Three different atoms in a one-dimensional trap

Atoms A, B and C of masses 3, 3 and 1 move on a continuous line, each in a harmonic trap with ħ = ω = 1. Pairs repel by gδ(x − x′), with g(AB) = 1, g(AC) = 0.5 and g(BC) = 3. E is the second level of even parity of the internal motion, without the centre of mass's ½.

Bounds are rounded outwards (lower ones down, upper ones up). Gaps come from the printed numbers.

In mass-scaled coordinates this is a plane oscillator, where a pair of reduced mass μ makes a δ line of strength γ = g√μ: 1√(3/2) = 1.2247 for AB, 0.5√(3/4) = 0.43301 for AC and 3√(3/4) = 2.5981 for BC. Each ordering fills a wedge of angle φ, with cos²φ = (3/2) × (3/4)/3² = 1/8 (69.295°) for BAC, cos²φ = (3/2) × (3/4)/3² = 1/8 (69.295°) for ABC and cos²φ = (3/4) × (3/4)/1² = 9/16 (41.410°) for ACB. Free levels are 1, 3, 3, 3, 5, 5, 5, 5, …, and hard cores on all three pairs give 1 + 180°/69.295° in ABC, so 3 ≤ E ≤ 3.598.

In the free states with (2, 0), (1, 1) and (0, 2) quanta along and across AB, √π V = 1.2247 × [[1, 0, 0], [0, 0, 0], [0, 0, 1/2]] + 0.43301 × [[51/128, −0.1462, 21/128], [−0.1462, 21/64, 0.3800], [21/128, 0.3800, 99/128]] + 2.5981 × [[51/128, 0.1462, 21/128], [0.1462, 21/64, −0.3800], [21/128, −0.3800, 99/128]] ≈ [[2.432, 0.317, 0.497], [0.317, 0.995, −0.823], [0.497, −0.823, 2.957]], with eigenvalues 0.575, 2.408 and 3.401, so first order estimates 3 + 0.575/√π = 3.324.

Weinstein weakens each line by letting it act on only n Hermite modes. With G their free resolvent, each negative eigenvalue of 1/γ + G(ε) is a level lifted above ε. Take ε = 3.06 and the mode exp(−x²/2), which leaves 2.56 for the motion across. On one line G = Γ(−1.03)/2Γ(−0.53) = −4.6342. Between lines √π G = Σⱼ C(2j, j) 4⁻ʲ cos²ʲφ/(2j + 1 − ε):
AB and AC: −1/2.06 − (1/16)/0.06 + (3/512)/1.94 + (5/8192)/3.94 + 6.68×10⁻⁵/5.94 + …, so the whole series gives G = −0.8598
AB and BC: −1/2.06 − (1/16)/0.06 + (3/512)/1.94 + (5/8192)/3.94 + 6.68×10⁻⁵/5.94 + …, so G = −0.8598
AC and BC: −1/2.06 − (9/32)/0.06 + (243/2048)/1.94 + 0.0556/3.94 + 0.0274/5.94 + …, so G = −2.8717.
On AB, AC and BC, 1/γ + G = [[0.8165 − 4.6342, −0.8598, −0.8598], [−0.8598, 2.3094 − 4.6342, −2.8717], [−0.8598, −2.8717, 0.3849 − 4.6342]], with eigenvalues −6.80, −3.35 and −0.247. Of four free levels under 3.06, one can stay, so E ≥ 3.06. At 3.11, [[−1.670, −0.586, −0.586], [−0.586, −0.177, −1.662], [−0.586, −1.662, −2.102]] lifts two of four, too few.

Rayleigh–Ritz with polynomials in each wedge's polar coordinates gives upper bounds. Gaps are relative to the shift from 3, about 0.233.
n | trial functions | lower | upper | gap | time
1 | hard cores | 3.06 | 3.60 | 232% | 80 ms
2 | 19 | 3.2321 | 3.2418 | 4.2% | 0.11 s
4 | 61 | 3.23314 | 3.23325 | 0.047% | 0.14 s
8 | 127 | 3.233220 | 3.233238 | 0.0077% | 0.20 s
16 | 271 | 3.2332326 | 3.2332370 | 0.0019% | 0.38 s
32 | 433 | 3.2332356 | 3.2332370 | 0.00060% | 1.1 s
So 3.2332356 ≤ E ≤ 3.2332370. Eight modes give 3.153 without AB (whose trial ⟨V⟩ is 0.050), 3.153 without AC (whose trial ⟨V⟩ is 0.067) and 3.060 without BC (whose trial ⟨V⟩ is 0.043).

The same methods enclose the other low levels of this symmetry.
level | free | bounds (lower at n = 8) | all cores hard
lowest | 1 | [2.2275, 2.2287] | 1 + 180°/69.295° ≈ 3.598 in BAC
third | 3 | [3.840023, 3.840093] | 1 + 180°/41.410° ≈ 5.347 in ACB
fourth | 3 | [4.0879, 4.0906] | 3 + 180°/69.295° ≈ 5.598 in BAC
fifth | 5 | [5.204628, 5.204659] | 3 + 180°/69.295° ≈ 5.598 in ABC
sixth | 5 | [5.323781, 5.323811] | 1 + 360°/69.295° ≈ 6.195 in BAC

Scaling all couplings:
g(AB), g(AC), g(BC) | lower at n = 16 | upper
0.1, 0.05, 0.3 | 3.0313736 | 3.0313737
0.5, 0.25, 1.5 | 3.1373492 | 3.1373508
2, 1, 6 | 3.3481612 | 3.3481680
10, 5, 30 | 3.5313838 | 3.5313886